A particle in a convex hexagon

The vertices are A(0, 0), B(6, 0), C(10, 2), D(8, 7), E(2, 7) and F(1, 6). Bound the lowest eigenvalue λ of the continuum −∇² with hard walls.

Bounds are rounded outwards (lower ones down, upper ones up), and mean energies are rounded up. Gaps and errors come from the printed bounds.

Each side has a linear function d that vanishes on it, and a point's distance from it is d/|∇d|.

side | function | length | value at (5, 4) | length/distance
AB | d₁ = y | 6 | 4 | 3/2
BC | d₂ = 2y + 6 − x | 2√5 | 9 | 10/9
CD | d₃ = 54 − 5x − 2y | √29 | 21 | 29/21
DE | d₄ = 7 − y | 6 | 3 | 2
EF | d₅ = x + 5 − y | √2 | 6 | 1/3
FA | d₆ = 6x − y | √37 | 26 | 37/26

The area is S = 56.5, the perimeter P = 29.354, and the last column adds up to Q = 7.7485. As d₁ + d₄ = 7, the inradius is R ≤ 7/(1 + 1) ≤ 3.500. With j = 2.4048255… the first zero of J₀, the classical inequalities for convex regions give:

name | inequality | bound
Hersch | λ ≥ (π/2R)² | 0.2014
Makai | λ ≥ (πP/4S)² | 0.1665
Faber–Krahn | λ ≥ πj²/S | 0.3215
Pólya–Szegő | λ ≤ j²Q/2S | 0.3966
Pólya | λ ≤ (πP/2S)² | 0.6661

Next, |∇ψ|² = (∂yψ)² + (∂xψ)². The longest chords in these directions are 7×(0, 1) (between E and (2, 0)) and (29/3)×(1, 0) (between C and (1/3, 2)). On a chord t×v, the squared derivative along v costs at least π²/t², so λ ≥ π²(1/49 + 9/841) ≥ 0.3070.

Barta's bound is the infimum of −∇²φ/φ for a positive φ. With φ = d₁^0.6 d₂^0.4 d₃^0.8 d₄^0.6 d₆ that ratio is

0.24/d₁² + 1.2/d₂² + 4.64/d₃² + 0.24/d₄² − 0.96/(d₁d₂) + 1.92/(d₁d₃) + 0.72/(d₁d₄) + 1.2/(d₁d₆) − 0.64/(d₂d₃) + 0.96/(d₂d₄) + 6.4/(d₂d₆) − 1.92/(d₃d₄) + 44.8/(d₃d₆) − 1.2/(d₄d₆).

Exact Bernstein coefficients on 8 triangles show it to be at least 0.227. At (4.7, 3.7), where d = (3.7, 8.7, 23.1, 3.3, 6, 24.5), it is 0.2284. This bound is below Faber–Krahn's.

Crouzeix–Raviart elements prove λ₂ ≥ 0.763, so Temple's bound is mean − variance/(0.763 − mean). The trial states are d₁d₂d₃d₄d₅d₆ times a polynomial. The mean energy and variance below belong to the polynomial that is best for Temple, and Rayleigh's upper bound has its own.

degree | terms | mean | variance | Temple | Rayleigh | gap/Rayleigh | time
0 | 1 | 0.3703 | 0.05684 | 0.2255 | 0.3703 | 39% | 7 ms
1 | 3 | 0.3713 | 0.05193 | 0.2387 | 0.3667 | 35% | 8 ms
2 | 6 | 0.3708 | 0.0432 | 0.2606 | 0.3557 | 27% | 10 ms
4 | 15 | 0.38465 | 0.03904 | 0.2814 | 0.3517 | 20% | 20 ms
6 | 28 | 0.3858 | 0.03464 | 0.2939 | 0.3504 | 16% | 30 ms
8 | 45 | 0.3812 | 0.02986 | 0.3029 | 0.34986 | 13% | 50 ms

Lehmann–Goerisch with 771 quintic finite-element functions gives 0.3494805 ≤ λ ≤ 0.3494808. Measured from the latter, Temple's error at degree 8 is about 120 times Rayleigh's. At B, with 153.4°, ψ grows as r^1.17, but these polynomials as r².